Diffusion coefficient of an exclusion process whose hops depend on four neighbours

Each site of an infinite chain is empty (0) or holds a particle (1). Strings of adjacent sites change at these rates:
001001 ⇌ 000101: 2 both ways
001010 ⇌ 000110: 2 both ways
001011 ⇌ 000111: 2 both ways
011000 ⇌ 010100: 2 both ways
011001 ⇌ 010101: 3 both ways
011010 ⇌ 010110: 3 both ways
011011 ⇌ 010111: 1 both ways
101000 ⇌ 100100: 2 both ways
101001 ⇌ 100101: 3 both ways
101010 ⇌ 100110: 3 both ways
101011 ⇌ 100111: 1 both ways
111000 ⇌ 110100: 2 both ways
111001 ⇌ 110101: 1 both ways
111010 ⇌ 110110: 1 both ways
111011 ⇌ 110111: 2 both ways
In equilibrium the sites are independent, and 0, 1 have probabilities 1/2, 1/2. Particles are conserved, so there is no gap: if nothing else is conserved, hydrodynamics predicts that a wave of small wave number k relaxes at the rate Dk². Bound the Green–Kubo coefficient D.

Bounds are rounded outwards (lower ones down, upper ones up). Percentages come from the printed bounds, and the one after “at least” is rounded down.

The density is 1/2, and the particle number's variance per site is χ = 1/4. By the Varadhan–Spohn formula, Dχ is the infimum of ΣPc(d + δG)². The sum is over the forward moves, of probability P, rate c and particle displacement d, and δG is the change in any weighted count G of local patterns. G = 0 gives Dχ ≤ (1/64)(2) + (1/64)(2) + (1/64)(2) + (1/64)(2) + (1/64)(3) + (1/64)(3) + (1/64) + (1/64)(2) + (1/64)(3) + (1/64)(3) + (1/64) + (1/64)(2) + (1/64) + (1/64) + (1/64)(2) = 15/32, so D ≤ 15/8.

Upper bounds. Let N count a pattern, with * for any site. Scaling one count optimally removes b²/A, where b = ΣPc·d·δG and A = ΣPc·δG². For G = N(1*111) − N(111*1), the flux Pc splits by (d, δG) as (1, −1): 33/512, (1, 0): 329/1024, (1, 1): 5/64, (1, 2): 5/1024. The distinct gains from a pattern of up to 5 sites that contains no 0, alone or less its mirror image:
G | b | A | D ≤
N(1*11) | 1/64 | 23/128 | 1.870
N(1**11) | −1/128 | 77/256 | 1.875
N(1*111) | 3/256 | 13/128 | 1.870
N(1*11) − N(11*1) | 1/32 | 11/32 | 1.864
N(1**11) − N(11**1) | −1/64 | 63/256 | 1.872
N(1*111) − N(111*1) | 3/128 | 83/512 | 1.862
Together, N(1*111) − N(111*1), N(1**11) − N(11**1) and N(1*11) − N(11*1) have A = [[83,43,64], [43,126,−44], [64,−44,176]]/512 and b = (3/128, −1/64, 1/32). The weights −A⁻¹b = (−0.280, 0.178, 0.0553) remove b·A⁻¹b, and give D ≤ 1.845.

Lower bounds. Take other reversible rates a, of either sign, on the same moves, such that forward minus backward rates in a window equal h(window less its last site) − h(window less its first). Then ΣPa·δG = 0 for every G, and Cauchy–Schwarz gives Dχ ≥ (ΣPad)²/Σ(Pa²/c).
With each rule padded to 6 sites, take a = 3 for 001001→000101, 7 for 001010→000110, 4 for 001011→000111, 7 for 011000→010100, 10 for 011001→010101, 8 for 011010→010110, 5 for 011011→010111, 3 for 101000→100100, 6 for 101001→100101, 10 for 101010→100110, 7 for 101011→100111, 4 for 111000→110100, 7 for 111001→110101, 5 for 111010→110110, 2 for 111011→110111. Then h = 3[**1*1] + 7[**11*] − 6[**111] − 3[*1**1] − 4[*1*1*] + 6[*1*11] + 7[*11**] − 6[*111*] − 3[1**1*] + 3[1*1**] + 6[11*1*] − 6[111**], where brackets test a pattern. So Dχ ≥ (11/8)²/(81/16), and D ≥ 121/81.

Optimizing over all patterns, or all such rates, within a window:
sites | independent choices of a | D ≥ | D ≤ | seconds
2 | – | – | 1.875 | <0.01
3 | – | – | 1.875 | <0.01
4 | – | – | 1.864 | <0.01
5 | – | – | 1.845 | 0.01
6 | 3 | 1.495 | 1.764 | 0.03
7 | – | – | 1.757 | 0.1
8 | 8 | 1.603 | 1.753 | 0.8
10 | 27 | 1.667 | – | 2

So 1.667 ≤ D ≤ 1.753, a width of 4.9% of the upper bound. The uncorrelated estimate G = 0 is too high by at least 6.9%. With the same rates at other densities (a on 8 sites, G on 7):
density | bound from G = 0 | D ≥ | D ≤
1/10 | 0.7166 | 0.7015 | 0.7081
1/4 | 1.461 | 1.364 | 1.412
3/4 | 1.711 | 1.457 | 1.598
9/10 | 1.741 | 1.666 | 1.703